Squares of spin sums for a Heisenberg magnet on a triangular prism

Site i has spin sᵢ and spin vector Sᵢ (ħ = 1). Enclose the lowest eigenvalue E₀ of
  (a) H = S₁·S₂ + S₁·S₃ + 2S₁·S₄ + S₂·S₃ + 2S₂·S₅ + 2S₃·S₆ + S₄·S₅ + S₄·S₆ + S₅·S₆, with all spins 7/2
  (b) H = 2S₁·S₂ + S₁·S₃ + 2S₁·S₄ + 2S₂·S₃ + 2S₂·S₅ + 2S₃·S₆ + 2S₄·S₅ + S₄·S₆ + 2S₅·S₆, with all spins 2
  (c) H = S₁·S₂ + S₁·S₃ + 3S₁·S₄ + S₂·S₃ + 3S₂·S₅ + 3S₃·S₆ + S₄·S₅ + S₄·S₆ + S₅·S₆, with all spins 5/2

Bounds are rounded outwards (lower ones down, upper ones up). Percentages come from the rounded numbers as printed.

(a) Each Sᵢ² is a number, so any diagonal may be added to the matrix of couplings. The diagonal (3, 3, 3, 3, 3, 3) makes it positive semidefinite:
  2H + 3S₁² + 3S₂² + 3S₃² + 3S₄² + 3S₅² + 3S₆² = (1/3)(3S₁ + S₂ + S₃ + 2S₄)² + (1/3)(2S₂ + S₄ + 3S₅ + S₆)² + (1/3)(2S₂ + S₃ − 2S₄ − S₆)² + (7/3)(S₃ + S₆)².
So E₀ ≥ −[3·(63/4) + 3·(63/4) + 3·(63/4) + 3·(63/4) + 3·(63/4) + 3·(63/4)]/2 = −567/4 = −141.75.

For an upper bound, take coherent spins in a plane, with sites 1 to 6 at 0°, 120°, 240°, 180°, 300°, 60°. Each bond gives its coupling times sᵢsⱼ times a cosine. Leaving out any zeros, ⟨H⟩ = (49/4)·(−1/2) + (49/4)·(−1/2) + (49/2)·(−1) + (49/4)·(−1/2) + (49/2)·(−1) + (49/2)·(−1) + (49/4)·(−1/2) + (49/4)·(−1/2) + (49/4)·(−1/2) = −441/4 = −110.25. For classical vectors of lengths sᵢ the same identity gives H ≥ −441/4, so this is a classical ground state.

To do better, take the state with
  S₁ + S₆ (spin 7) and S₃ + S₄ (spin 7) coupled to spin 0, with scalar product −56
  the singlet S₂·S₅ = −63/4
In a group of sites at its largest spin p, Sᵢ acts as sᵢ/p times the group's spin, and an inner bond gives sᵢsⱼ. A bond between separate factors of the state gives ⟨Sᵢᶻ⟩⟨Sⱼᶻ⟩. This gives ⟨H⟩ = −14 + 2·(−14) + 2·(−63/4) + 2·(−14) − 14 = −231/2 = −115.5.

Hence −141.75 ≤ E₀ ≤ −115.5, a gap of 23% of the trial energy's depth below the spectrum's mean (at 0).

(b) The diagonal (3, 6, 3, 3, 6, 3) makes the couplings positive semidefinite:
  2H + 3S₁² + 6S₂² + 3S₃² + 3S₄² + 6S₅² + 3S₆² = (1/3)(3S₁ + 2S₂ + S₃ + 2S₄)² + (2/3)(S₂ + S₄ + 3S₅ + S₆)² + (1/9)(−6S₂ − 2S₃ + 3S₄ + S₆)² + (20/9)(S₃ + S₆)².
So E₀ ≥ −[3·6 + 6·6 + 3·6 + 3·6 + 6·6 + 3·6]/2 = −72. Not every square can vanish:
  (S₂ + S₄ + 3S₅ + S₆)² ≥ 12. With A = S₂ + S₄ + S₆ and B = S₅ it equals 3(A + B)² − 2A² + 6B², which is least when A + B, A and B have the spins 3, 5 and 2.
This adds [(2/3)·12]/2, and E₀ ≥ −68.

For an upper bound, take coherent spins in a plane, with sites 1 to 6 at 0°, 180°, 0°, 180°, 0°, 180°. Then ⟨H⟩ = 8·(−1) + 4 + 8·(−1) + 8·(−1) + 8·(−1) + 8·(−1) + 8·(−1) + 4 + 8·(−1) = −48. For classical vectors the same identity gives H ≥ −48, so this is a classical ground state.

To do better, take the state with
  S₂ + S₄ + S₆ (spin 6) and S₁ + S₃ + S₅ (spin 6) coupled to spin 0, with scalar product −42
This gives ⟨H⟩ = 2·(−14/3) + 4 + 2·(−14/3) + 2·(−14/3) + 2·(−14/3) + 2·(−14/3) + 2·(−14/3) + 4 + 2·(−14/3) = −172/3 ≤ −57.3333.

Hence −68 ≤ E₀ ≤ −57.3333, a gap of 19% of the trial energy's depth below the spectrum's mean (at 0). Numerically (uncertified) E₀ ≈ −60.0738, so the lower bound has 74% of the slack.

(c) The diagonal (4, 4, 4, 4, 4, 4) makes the couplings positive semidefinite:
  2H + 4S₁² + 4S₂² + 4S₃² + 4S₄² + 4S₅² + 4S₆² = (1/4)(4S₁ + S₂ + S₃ + 3S₄)² + (1/4)(3S₂ + S₄ + 4S₅ + S₆)² + (3/8)(2S₂ + S₃ − 2S₄ − S₆)² + (27/8)(S₃ + S₆)².
So E₀ ≥ −[4·(35/4) + 4·(35/4) + 4·(35/4) + 4·(35/4) + 4·(35/4) + 4·(35/4)]/2 = −105.

For an upper bound, take coherent spins in a plane, with sites 1 to 6 at 0°, 240°, 120°, 180°, 60°, 300°. Then ⟨H⟩ = (25/4)·(−1/2) + (25/4)·(−1/2) + (75/4)·(−1) + (25/4)·(−1/2) + (75/4)·(−1) + (75/4)·(−1) + (25/4)·(−1/2) + (25/4)·(−1/2) + (25/4)·(−1/2) = −75. For classical vectors the same identity gives H ≥ −75, so this is a classical ground state.

To do better, take the state with
  S₂ + S₆ (spin 5) and S₃ + S₅ (spin 5) coupled to spin 0, with scalar product −30
  the singlet S₁·S₄ = −35/4
This gives ⟨H⟩ = 3·(−35/4) − 15/2 + 3·(−15/2) + 3·(−15/2) − 15/2 = −345/4 = −86.25.

Hence −105 ≤ E₀ ≤ −86.25, a gap of 22% of the trial energy's depth below the spectrum's mean (at 0).